Solvable potentials from below for a well with exponential walls

(a) A particle on the line has H = −d²/dx² + V with V = 2e^(−2x) − (1/2)e^(−x) + 2e^x (ħ²/2m = 1). E₀ < E₁ < … are its levels. Bound the first levels from below, each by its own solvable potential, and enclose the spacing E₁ − E₀.
(b) As in (a), with V = 2e^(−2x) − (1/2)e^(−x) + 4e^x.

Bounds are rounded outwards (lower ones down, upper ones up). Percentages and bounds on E₁ − E₀ come from the rounded numbers as printed.

(a) Put y = e^(−x) > 0, so that y′ = −y and V = 2y² − y/2 + 2/y.

By the min–max principle, V ≥ V₀ + C everywhere puts each level at least C above the matching level of V₀. The best V₀ can differ for each n.

Level n = 0. The Morse potential V₀ = 16y²/9 − 4y has levels eₙ = −(1 − n)² for n < 1, and a continuum from 0. Since
  y(V − V₀ − 43/8) = 2y³/9 + 7y²/2 − 43y/8 + 2 = (y − 3/4)²(2y/9 + 10/3) + (1/2)(y − 1/2)² ≥ 0
min–max gives E₀ ≥ −1 + 43/8 = 35/8.

Level n = 1. The Morse potential V₀ = 16y²/9 − 52y/9 has levels eₙ = −(5/3 − n)² for n < 5/3, and a continuum from 0. Since
  y(V − V₀ − 493/75) = 2y³/9 + 95y²/18 − 493y/75 + 2 = (y − 3/5)²(2y/9 + 499/90) + 1/250 ≥ 0
min–max gives E₁ ≥ −4/9 + 493/75 = 1379/225.

Level n = 2. The Morse potential V₀ = 16y²/9 − 76y/9 has levels eₙ = −(8/3 − n)² for n < 8/3, and a continuum from 0. Since
  y(V − V₀ − 143/18) = 2y³/9 + 143y²/18 − 143y/18 + 2 = (y − 1/2)²(2y/9 + 8) + y²/6 ≥ 0
min–max gives E₂ ≥ −4/9 + 143/18 = 15/2.

Upper bounds. The eigenvalues of H on any two-dimensional subspace, its Ritz values, lie above E₀ and E₁ in turn. Take φ = y² e^(−3y) and the orthogonal χ = (y − 2/3)φ. Matrix elements are taken as (g, Hh) = ∫(g′h′ + Vgh). Averaging over the normalized φ², ⟨yⁿ⁺¹⟩/⟨yⁿ⟩ = (n + 4)/6, so ⟨1/y⟩ = 2, ⟨y⟩ = 2/3, ⟨y²⟩ = 5/9, ⟨y³⟩ = 5/9 and ⟨y⁴⟩ = 35/54. Then
  (φ, Hφ) = ⟨11y² − 25y/2 + 4 + 2/y⟩ = 55/9 − 25/3 + 4 + 4 = 52/9
  (φ, Hχ) = ⟨11y³ − 137y²/6 + 43y/3 − 2/3 − 4/(3y)⟩ = 55/9 − 685/54 + 86/9 − 2/3 − 8/3 = −19/54
  (χ, Hχ) = ⟨11y⁴ − 199y³/6 + 311y²/9 − 104y/9 − 8/9 + 8/(9y)⟩ = 385/54 − 995/54 + 1555/81 − 208/27 − 8/9 + 16/9 = 88/81
  ‖χ‖² = ⟨y² − 4y/3 + 4/9⟩ = 5/9 − 8/9 + 4/9 = 1/9
The Ritz values solve (E − 52/9)(E − 88/9) = 361/324, so E₀ ≤ 70/9 − √(2² + 361/324) = 70/9 − √1657/18 < 5.6 and E₁ ≤ 70/9 + √(2² + 361/324) = 70/9 + √1657/18 < 10.1.

So 4.3 ≤ E₀ ≤ 5.6 and 6.1 ≤ E₁ ≤ 10.1, which gives 0.5 ≤ E₁ − E₀ ≤ 5.8. Numerically (not certified) the levels are 5.42, 9.63 and 14.18, so the lower bounds 4.3, 6.1 and 7.5 miss by 27%, 84% and 159% of the first spacing.

(b) Put y = e^(−x) > 0, so that y′ = −y and V = 2y² − y/2 + 4/y.

Level n = 0. The Morse potential V₀ = 16y²/9 − 44y/9 has levels eₙ = −(4/3 − n)² for n < 4/3, and a continuum from 0. Since
  y(V − V₀ − 17/2) = 2y³/9 + 79y²/18 − 17y/2 + 4 = (y − 1)²(2y/9 + 407/144) + (289/144)(y − 13/17)² ≥ 0
min–max gives E₀ ≥ −16/9 + 17/2 = 121/18.

Level n = 1. The Morse potential V₀ = 16y²/9 − 20y/3 has levels eₙ = −(2 − n)² for n < 2, and a continuum from 0. Since
  y(V − V₀ − 10) = 2y³/9 + 37y²/6 − 10y + 4 = (y − 3/4)²(2y/9 + 95/16) + (9/16)(y − 13/12)² ≥ 0
min–max gives E₁ ≥ −1 + 10 = 9.

Level n = 2. The Morse potential V₀ = 16y²/9 − 28y/3 has levels eₙ = −(3 − n)² for n < 3, and a continuum from 0. Since
  y(V − V₀ − 95/8) = 2y³/9 + 53y²/6 − 95y/8 + 4 = (y − 2/3)²(2y/9 + 9) + 7y²/54 + 17y/648 ≥ 0
min–max gives E₂ ≥ −1 + 95/8 = 87/8.

Upper bounds. Take φ = y³ e^(−7y/2) and the orthogonal χ = (y − 6/7)φ. Averaging over the normalized φ², ⟨yⁿ⁺¹⟩/⟨yⁿ⟩ = (n + 6)/7, so ⟨1/y⟩ = 7/5, ⟨y⟩ = 6/7, ⟨y²⟩ = 6/7, ⟨y³⟩ = 48/49 and ⟨y⁴⟩ = 432/343. Then
  (φ, Hφ) = ⟨57y²/4 − 43y/2 + 9 + 4/y⟩ = 171/14 − 129/7 + 9 + 28/5 = 587/70
  (φ, Hχ) = ⟨57y³/4 − 521y²/14 + 213y/7 − 26/7 − 24/(7y)⟩ = 684/49 − 1563/49 + 1278/49 − 26/7 − 24/5 = −13/35
  (χ, Hχ) = ⟨57y⁴/4 − 741y³/14 + 3397y²/49 − 1586y/49 − 12/49 + 144/(49y)⟩ = 6156/343 − 17784/343 + 20382/343 − 9516/343 − 12/49 + 144/35 = 2826/1715
  ‖χ‖² = ⟨y² − 12y/7 + 36/49⟩ = 6/7 − 72/49 + 36/49 = 6/49
The Ritz values solve (E − 587/70)(E − 471/35) = 169/150, so E₀ ≤ 1529/140 − √((71/28)² + 169/150) < 8.2 and E₁ ≤ 1529/140 + √((71/28)² + 169/150) < 13.7.

So 6.7 ≤ E₀ ≤ 8.2 and 9.0 ≤ E₁ ≤ 13.7, which gives 0.8 ≤ E₁ − E₀ ≤ 7.0. Numerically (not certified) the levels are 8.05, 13.27 and 18.83, so the lower bounds 6.7, 9.0 and 10.8 miss by 26%, 82% and 154% of the first spacing.